Building Bazley's bound for ¹Σ⁺, ³Σ⁺ and ³Π in two electrons on charges 5/2 and 2 at R = 2 bohr

Two electrons move in the continuum around fixed point charges: X(1) and X(2) are a distance R apart, where R = 2. In atomic units Ĥ = h₁ + h₂ + 1/r₁₂, with h = −∇²/2 − (5/2)/r_X(1) − 2/r_X(2). Energies omit the Coulomb energy among the centres, 5/2 = 2.5. The point group is C∞v, of whose rotations about the z axis only multiples of 45° are used to sort the states. In each of the sectors ¹Σ⁺ (totally symmetric), ³Σ⁺ and ³Π (transforming like x), the levels are E₀ ≤ E₁ ≤ …, with each multiplet counted once. Which configurations carry the lower bound on E₀?

Bounds are rounded outwards (lower ones down, upper ones up). Gaps and percentages come from the printed numbers.

The states of h below −0.5 are counted by the eigenvalues above 1 of its Birman–Schwinger kernel. Expanding that in 1300 Sturmians, with a bound on the rest, shows that eigenvalue number 30 is at most 0.979, so there are only 29: 9×σ + 6×π + 3×δ + φ. Gaussian orbitals |i⟩ approximate those, and 4×σ + 2×π more, marked °, allow for correlation. Bounds on their residuals prove h ≥ Σ eᵢ|i⟩⟨i| − 0.5(1 − P), where P projects on all 37. These are the main ones used below, with their radius about the centre of charge, their mean inverse distance from each kind of centre (which shows where they sit) and their e:

orbital | √⟨r²⟩ | ⟨1/r_X(1)⟩ | ⟨1/r_X(2)⟩ | e
1σ | 1.08 | 2.42 | 0.55 | −4.156
2σ | 1.32 | 0.64 | 1.98 | −3.221
1π | 1.83 | 0.66 | 0.56 | −1.713
3σ | 1.77 | 0.77 | 0.78 | −1.506
4σ | 2.5 | 0.65 | 0.39 | −1.437
5σ | 3.0 | 0.40 | 0.57 | −1.193
2π | 2.5 | 0.50 | 0.53 | −1.167
3π | 3.9 | 0.35 | 0.32 | −0.867
7σ | 4.8 | 0.33 | 0.24 | −0.752
6π | 6.6 | 0.21 | 0.20 | −0.521
10σ° | 2.8 | 0.85 | 0.91 | −0.393
11σ° | 2.6 | 1.55 | 0.99 | −0.308
12σ° | 2.6 | 0.83 | 0.96 | −0.150
13σ° | 2.1 | 1.43 | 1.45 | −0.041
8π° | 3.1 | 0.87 | 0.61 | −0.032

Without repulsion a configuration has its bare energy, the sum of its e. A state with an electron outside P is only known to lie above −4.156 − 0.5 = −4.656, a ceiling on every bound from these orbitals. Bazley's projection restores part of the repulsion: by Cauchy–Schwarz, 1/r₁₂ is at least the operator that is (Q r₁₂ Q)⁻¹ on a set Q of configurations and 0 elsewhere, so that replacement lowers every level. A bound is set either by an eigenvalue of the matrix inside Q or by something left outside. Q starts from the lowest configuration. Each later step adds the lowest one outside if that holds the bound down, and otherwise the one that gains most at that step. The first few give a certificate: with their bare energies D on a diagonal and a rounded matrix M ≥ Q r₁₂ Q, completing squares in D + M⁻¹ − x leaves as many negative ones as there are eigenvalues below x. That is done with the exact M⁻¹ and shown rounded, without terms under 0.0005, and rounding M and x can leave it a little below the table's row for the same configurations. The conclusions use each table's last row, and not these short certificates.

¹Σ⁺ has 13·14/2 (σ⊗σ) + 8·9/2 (π⊗π) + 3·4/2 (δ⊗δ) + 1·2/2 (φ⊗φ) = 134 configurations. From above, 256 correlated Gaussians give −7.0973, which leaves 1.2147 to recover from bare (1σ)².

added to Q | its bare energy | bound set by | E₀ ≥ | recovered
(1σ)² | −4.156 − 4.156 = −8.312 | 1σ 2σ | −7.377 | 77.0%
1σ 2σ | −4.156 − 3.221 = −7.377 | Q's matrix | −7.254 | 87.1%
1σ 4σ | −4.156 − 1.437 = −5.593 | Q's matrix | −7.237 | 88.5%
1σ 11σ° | −4.156 − 0.308 = −4.464 | Q's matrix | −7.224 | 89.6%
1σ 7σ | −4.156 − 0.752 = −4.908 | Q's matrix | −7.215 | 90.3%
1σ 13σ° | −4.156 − 0.041 = −4.197 | Q's matrix | −7.208 | 90.9%
(2σ)² | −3.221 − 3.221 = −6.442 | Q's matrix | −7.204 | 91.2%
all 134 |  | Q's matrix | −7.153 | 95.4%

For the first three, with x = −7.239:

rows of M | rows of M⁻¹, to four decimals | diagonal of D + M⁻¹ − x
0.934  −0.273  −0.215 | 1.1402  0.1576  0.1018 | 0.0672
−0.273  1.897  0.120 | 0.1576  0.5508  −0.0145 | 0.4128
−0.215  0.120  2.222 | 0.1018  −0.0145  0.4607 | 2.1067

The quadratic form is about 2.107(v₃ + 0.048v₁ − 0.007v₂)² + 0.413(v₂ + 0.384v₁)² + 0.0015v₁². Outside Q nothing is below (2σ)² at −6.442, so E₀ ≥ −7.239, against the table's −7.237.

³Σ⁺ has 13·12/2 (σ⊗σ) + 8·7/2 (π⊗π) + 3·2/2 (δ⊗δ) = 109 configurations. From above, 256 correlated Gaussians give −6.8543, which leaves 0.5227 to recover from bare 1σ 2σ.

added to Q | its bare energy | bound set by | E₀ ≥ | recovered
1σ 2σ | −4.156 − 3.221 = −7.377 | Q's matrix | −6.895 | 92.2%
2σ 3σ | −3.221 − 1.506 = −4.727 | Q's matrix | −6.890 | 93.2%
1σ 3σ | −4.156 − 1.506 = −5.662 | Q's matrix | −6.886 | 93.9%
2σ 4σ | −3.221 − 1.437 = −4.658 | Q's matrix | −6.882 | 94.7%
1σ 5σ | −4.156 − 1.193 = −5.349 | Q's matrix | −6.880 | 95.1%
1σ 12σ° | −4.156 − 0.150 = −4.306 | Q's matrix | −6.877 | 95.7%
2σ 10σ° | −3.221 − 0.393 = −3.614 | Q's matrix | −6.875 | 96.0%
all 109 |  | Q's matrix | −6.863 | 98.3%

For the first three, with x = −6.887:

rows of M | rows of M⁻¹, to four decimals | diagonal of D + M⁻¹ − x
2.074  −0.234  −0.226 | 0.4942  0.0536  0.0549 | 0.0042
−0.234  2.101  0.057 | 0.0536  0.4821  −0.0078 | 2.6421
−0.226  0.057  1.978 | 0.0549  −0.0078  0.5121 | 1.7371

The quadratic form is about 2.642(v₂ + 0.020v₁ − 0.003v₃)² + 1.737(v₃ + 0.032v₁)² + 0.0014v₁². Outside Q nothing is below 1σ 4σ at −5.593, so E₀ ≥ −6.887, against the table's −6.886.

³Π has 13·8 (σ⊗π) + 8·3 (π⊗δ) + 3·1 (δ⊗φ) = 131 configurations. From above, 256 correlated Gaussians give −5.3163, which leaves 0.5527 to recover from bare 1σ 1π.

added to Q | its bare energy | bound set by | E₀ ≥ | recovered
1σ 1π | −4.156 − 1.713 = −5.869 | Q's matrix | −5.363 | 91.6%
1σ 3π | −4.156 − 0.867 = −5.023 | Q's matrix | −5.355 | 93.0%
1π 4σ | −1.713 − 1.437 = −3.150 | Q's matrix | −5.352 | 93.5%
1σ 8π° | −4.156 − 0.032 = −4.188 | Q's matrix | −5.348 | 94.3%
1σ 6π | −4.156 − 0.521 = −4.677 | Q's matrix | −5.345 | 94.8%
2σ 2π | −3.221 − 1.167 = −4.388 | Q's matrix | −5.343 | 95.2%
3σ 2π | −1.506 − 1.167 = −2.673 | Q's matrix | −5.342 | 95.4%
all 131 |  | Q's matrix | −5.329 | 97.7%

For the first three, with x = −5.352:

rows of M | rows of M⁻¹, to four decimals | diagonal of D + M⁻¹ − x
1.976  −0.452  −0.230 | 0.5250  0.0632  0.0381 | 0.0080
−0.452  3.722  0.055 | 0.0632  0.2763  −0.0002 | 0.6053
−0.230  0.055  3.080 | 0.0381  −0.0002  0.3275 | 2.5295

The quadratic form is about 2.530(v₃ + 0.015v₁)² + 0.605(v₂ + 0.104v₁)² + 0.0008v₁². Outside Q nothing is below 1σ 2π at −5.323, so E₀ ≥ −5.352.

Taking out of the full Q every configuration with an orbital of one symmetry lowers the bounds by:

orbitals | ¹Σ⁺ | ³Σ⁺ | ³Π
σ | 1.159 (to bare (1σ)²) | 0.514 (to bare 1σ 2σ) | 0.540 (to bare 1σ 1π)
π | 0.019 | 0.002 | 0.540 (to bare 1σ 1π)
δ | under 0.001 | under 0.001 | 0.002
φ | under 0.001 | unused | under 0.001

The full bounds took 12 s. In the vector that attains each (uncertified), the slack comes from the projected repulsion and from replacing h by e. Those two parts reach from the unrounded bound up to that vector's own true energy, and so need not add up to the gap to the Gaussians' upper bound. That gap is also given relative to the ionization energy (the ion's ground energy, from a separate trial function, less this level's upper bound: −4.153 + 7.097 = 2.944 for ¹Σ⁺, −4.153 + 6.854 = 2.701 for ³Σ⁺, −4.153 + 5.316 = 1.163 for ³Π).

sector | leading weights | true − projected repulsion | ⟨h₁ + h₂⟩ − bare | gap
¹Σ⁺ | (1σ)² 0.766, 1σ 2σ 0.218, 1σ 4σ 0.0050 | 0.9712 − 0.9121 = 0.0591 | 0.0104 | 0.0557 (1.9%)
³Σ⁺ | 1σ 2σ 0.996, 1σ 3σ 0.0013, 1σ 5σ 0.00058 | 0.5086 − 0.5057 = 0.0029 | 0.0054 | 0.0087 (0.32%)
³Π | 1σ 1π 0.944, 1σ 2π 0.032, 1σ 3π 0.018 | 0.5075 − 0.4987 = 0.0088 | 0.0060 | 0.0127 (1.1%)